Lowest level of a decomino with attractive walls

A B · ·
C D E F
G H I J

In the union of these 10 unit squares, a particle has the energy ∫|∇ψ|² + ∮αψ², so that ∂ψ/∂n + αψ = 0 on the boundary. Here α = −0.5 on every wall. Bound the lowest eigenvalue λ, in the continuum. Where is the coarse lower bound's slack?

Bounds are rounded outwards (lower ones down, upper ones up). Gaps come from the printed bounds.

A constant ψ gives λ ≤ (−0.5×14)/10 = −7/10. Along a straight run of squares, the energy per unit probability is at least the lowest level of an interval with the same length and end coefficients.

direction | runs | length | α at the ends | level ≥
along x | AB | 2 | −0.5, −0.5 | −0.5956
along x | CDEF, GHIJ | 4 | −0.5, −0.5 | −0.3599
along y | ACG, BDH | 3 | −0.5, −0.5 | −0.4358
along y | EI, FJ | 2 | −0.5, −0.5 | −0.5956

No square's two runs are cheaper than A's, so slicing gives λ ≥ −1.0314.

From above, try a piecewise bilinear ψ with these corner values:

17 12 16  ·  ·
11  8  9 12 19
11  7  7  9 14
15 10  9 12 19

Summed over A to J, ∫|∇ψ|² = (250 + 228 + 76 + 16 + 76 + 316 + 196 + 40 + 76 + 316)/6 = 265 and ∫ψ² = (5308 + 4668 + 3118 + 2170 + 3118 + 6718 + 4258 + 2470 + 3118 + 6718)/36 = 3472/3. The integral of ψ² is 7705/3 where α = −0.5. So λ ≤ −6115/6944 ≤ −0.8806.

Hersch's method gives each shared edge its own number p, and adds p∫ψ² over that edge to the energy on one side and −p∫ψ² on the other, which changes nothing in total. Each square then separates into intervals with these Robin coefficients at their ends (α at walls), and λ is at least the lowest square's level. The table gives each interval's two coefficients and its ground state, with rounded constants and coordinates measured within the square, and adds up the exact levels, each rounded down.

square | x ends: ground state | y ends: ground state | level ≥
A | (−0.5, 0.067): cosh(0.736(1−x) + 0.091) | (0.297, −0.5): cosh(0.613y + 0.53) | −0.5421 − 0.3764 = −0.9185
B | (−0.067, −0.5): cosh(0.807x − 0.083) | (0.472, −0.5): cosh(0.516y + 1.6) | −0.6517 − 0.2665 = −0.9182
C | (−0.5, 0.146): cosh(0.694(1−x) + 0.21) | (−0.115, −0.297): cosh(0.660y − 0.18) | −0.4822 − 0.4361 = −0.9183
D | (−0.146, −0.153): cosh(0.554x − 0.27) | (−0.065, −0.472): cosh(0.782y − 0.083) | −0.3067 − 0.6116 = −0.9183
E | (0.153, −0.383): cosh(0.559x + 0.28) | (−0.013, −0.5): cosh(0.779y − 0.017) | −0.3121 − 0.6062 = −0.9183
F | (0.383, −0.5): cosh(0.566x + 0.82) | (−0.002, −0.5): cosh(0.773y − 0.0026) | −0.3208 − 0.5972 = −0.9180
G | (−0.5, 0.243): cosh(0.643(1−x) + 0.40) | (−0.5, 0.115): cosh(0.711(1−y) + 0.16) | −0.4130 − 0.5053 = −0.9183
H | (−0.243, −0.116): cosh(0.612(1−x) − 0.19) | (−0.5, 0.065): cosh(0.737(1−y) + 0.088) | −0.3746 − 0.5437 = −0.9183
I | (0.116, −0.377): cosh(0.577x + 0.20) | (−0.5, 0.013): cosh(0.765(1−y) + 0.017) | −0.3331 − 0.5850 = −0.9181
J | (0.377, −0.5): cosh(0.570x + 0.80) | (−0.5, 0.002): cosh(0.771(1−y) + 0.0026) | −0.3246 − 0.5939 = −0.9185

Hence λ ≥ −0.9185, set by A and J. Subdividing tightens this. Each row below uses the optimal p on its grid for the lower bound, and Rayleigh–Ritz with piecewise biquadratic functions for the upper one. Graded parts grow as 1:3:5:… from both ends.

parts per side | numbers p | functions | lower | upper | gap/(−upper) | time
1 | 13 | 55 | −0.91819 | −0.91727 | 0.10% | 9 ms
2 equal | 66 | 189 | −0.91768 | −0.91739 | 0.032% | 20 ms
4 graded | 292 | 697 | −0.917514 | −0.917423 | 0.0099% | 40 ms
8 graded | 1224 | 2673 | −0.917453 | −0.917428 | 0.0027% | 0.1 s
16 graded | 5008 | 10465 | −0.9174356 | −0.9174294 | 0.00068% | 0.6 s

With undivided squares, the best p makes all 10 levels equal, and their Lagrange multipliers act as probabilities. On the best trial state the 10 inequalities have a total slack of −0.9174294 − (−0.91819) ≈ 0.00076. The shares, uncertified, are:

square | multiplier | trial probability | slack
J, F (each) | 15.6% | 16.0% | <0.1%
A | 13.4% | 13.2% | 2.3%
B | 12.2% | 11.8% | 41.3%
G | 9.8% | 9.5% | 1.1%
I | 7.4% | 7.5% | 0.6%
E | 7.2% | 7.4% | 1.8%
C | 7.6% | 7.4% | 4.5%
H | 5.9% | 5.9% | 3.1%
D | 5.3% | 5.3% | 45.3%